The equation of state of the ionic Hubbard model on a two-dimensional net with pentagons, 8-rings and four sites per cell

Spin-½ electrons move on an infinite two-dimensional lattice with sites A, B, C and D in each cell. Each cell's bonds, with the far end's cell offset in brackets, are of four types:
  α: A–C, A–C(1,0)
  β: B–C, C–D
  γ: B–D(1,0)
  δ: D–B(1,1)
Coordination numbers are 2 for A, 3 for B and D, and 4 for C.

  H = −Σ_bonds t T_ij + Σ_sites [U d_i + ε n_i],

with T_ij = Σ_σ (c†_iσ c_jσ + h.c.), n_i = n_i↑ + n_i↓ and d_i = n_i↑ n_i↓. Here t = 1 and U = 8; ε = −1 on A; ε = 1 on B, C and D. Let e(n) be the ground-state energy per site at n electrons per site. What do bounds on it prove about the chemical potential, the charge gap at n = 1/2 and phase separation?

Bounds are rounded outwards (lower ones down, upper ones up), and the lines' intercepts down. Percentages come from the printed numbers.

Lower bounds come from Anderson's argument. In a symmetry-averaged state equivalent terms have equal means, so one cell of H − μ Σ n_i has the same mean as any cluster operator h with the same total coefficient for each type of term. That mean is at least the lowest level of h over all particle numbers, or the sum of these if several clusters share h. The equivalent sites are B ~ D. The coefficients are optimized on the sites B00 C10 D10 B21 (I) and A00 C00 A10 C10 (II), and then on D00 A11 B11 C11 C21 D21 B32, in 0.8 s a point. Sites are named by position, so B10 is site B of cell (1,0). Upper bounds are from mean-field states or strips in matrix-product states of bond dimension up to 64. The gap between the two is given relative to the energy that the upper bound gains over uncorrelated sites, filled at random so as to minimize just the on-site terms.

At n = 1/2, with sites numbered from 1 as listed, the coefficients on four sites, at μ = −0.83, round to
  h on I = −2 T_23 − T_13 − T_34 + 2.42 d_1 + 11.17 d_3 + 2.41 d_4 + 3.29 d_2 + 0.64 n_1 + 2.37 n_3 + 0.65 n_4 + 1.38 n_2.
  h on II = −0.6 T_12 − 0.93 T_14 − 0.47 T_34 + 6.63 d_1 + 1.37 d_3 + 1.25 d_2 + 3.46 d_4 − 0.04 n_1 − 0.13 n_3 + 0.01 n_2 + 0.44 n_4.
With 0, 1, 2, … electrons the lowest levels are about 0.00, −0.818, −0.819, 0.12, 2.05, 5.03, 8.35, 15.23, 29.37 on I; 0.00, −1.06, −1.527, −1.528, −1.02, 0.41, 1.99, 6.33, 13.27 on II. The proved minima give e ≥ [−0.8194 − 1.5281 − 0.83 × 2]/4 ≥ −1.002.

The table's other lower bounds, including all those on 7 sites, come from separate certificates that are not shown. Unless stated otherwise, what follows uses the better lower bound in each row. Each certificate holds at every density, as a line of slope μ below e(n).
n | lower bound, 4 sites | lower bound, 7 sites | upper bound | uncorrelated sites | gap | the better bound's line
1/4 | −0.630 | −0.610 | −0.507 | −0.250 | 40% | −0.125 − 1.943n
1/2 | −1.002 | −0.833 | −0.645 | 0 | 29% | −0.864 + 0.062n
3/4 | −0.879 | −0.665 | −0.438 | 0.250 | 33% | −1.759 + 1.458n
1 | −0.236 | −0.076 | 0.124 | 0.500 | 53% | −4.319 + 4.243n
5/4 | 1.372 | 1.479 | 1.757 | 2.250 | 56% | −8.048 + 7.621n
3/2 | 3.443 | 3.587 | 3.797 | 4.500 | 30% | −10.735 + 9.548n
7/4 | 6.053 | 6.134 | 6.228 | 6.750 | 18% | −13.344 + 11.13n
Exactly, e(0) = 0 and e(2) = 9.

Since e is convex, its slopes on either side of n lie between those of any chords to a lower and a higher density. The best chords give:
  n = 1/4: μ ≥ (−0.610 − 0)/0.25 ≥ −2.44 and μ ≤ (−0.645 + 0.610)/0.25 ≤ −0.14
  n = 1/2: μ ≥ (−0.833 + 0.507)/0.25 ≥ −1.31 and μ ≤ (−0.438 + 0.833)/0.25 ≤ 1.58
  n = 3/4: μ ≥ (−0.665 + 0.645)/0.25 ≥ −0.08 and μ ≤ (0.124 + 0.665)/0.25 ≤ 3.16
  n = 1: μ ≥ (−0.076 + 0.438)/0.25 ≥ 1.44 and μ ≤ (1.757 + 0.076)/0.25 ≤ 7.34
  n = 5/4: μ ≥ (1.479 − 0.124)/0.25 ≥ 5.42 and μ ≤ (3.797 − 1.479)/0.25 ≤ 9.28
  n = 3/2: μ ≥ (3.587 − 1.757)/0.25 ≥ 7.32 and μ ≤ (6.228 − 3.587)/0.25 ≤ 10.57
  n = 7/4: μ ≥ (6.134 − 3.797)/0.25 ≥ 9.34 and μ ≤ (9 − 6.134)/0.25 ≤ 11.47
The charge gap at n = 1/2, the jump of the slope, is at most 1.58 + 1.31 = 2.89. Chords cannot show that it is positive.

If two densities coexist, e is linear between them. That rules out these pairs, and any that enclose them:
  0 and 1/2: mixed with weights 1/2 and 1/2, they have energy at least −0.417, but e(1/4) ≤ −0.507;
  1/4 and 3/4: mixed with weights 1/2 and 1/2, they have energy at least −0.638, but e(1/2) ≤ −0.645;
  3/4 and 5/4: mixed with weights 1/2 and 1/2, they have energy at least 0.407, but e(1) ≤ 0.124;
  5/4 and 7/4: mixed with weights 1/2 and 1/2, they have energy at least 3.806, but e(3/2) ≤ 3.797;
  3/2 and 2: mixed with weights 1/2 and 1/2, they have energy at least 6.293, but e(7/4) ≤ 6.228.

At a given μ the density minimizes e − μn. A line a + sn and a trial value Φ of e − μn then require a + (s − μ)n ≤ Φ.
  At μ = 0.5 the state with n = 1/2 reaches −0.895, so n ≥ (−0.895 + 0.125)/(−1.943 − 0.5) ≥ 0.31 and n ≤ (−0.895 + 1.759)/(1.458 − 0.5) ≤ 0.91.
  At μ = 3.5 the state with n = 1 reaches −3.376, so n ≥ (−3.376 + 1.759)/(1.458 − 3.5) ≥ 0.79 and n ≤ (−3.376 + 8.048)/(7.621 − 3.5) ≤ 1.14.
  At μ = 6 the state with n = 1 reaches −5.876, so n ≥ (−5.876 + 1.759)/(1.458 − 6) ≥ 0.90 and n ≤ (−5.876 + 8.048)/(7.621 − 6) ≤ 1.34.
  At μ = 8.5 the state with n = 3/2 reaches −8.953, so n ≥ (−8.953 + 4.319)/(4.243 − 8.5) ≥ 1.08 and n ≤ (−8.953 + 13.344)/(11.13 − 8.5) ≤ 1.67.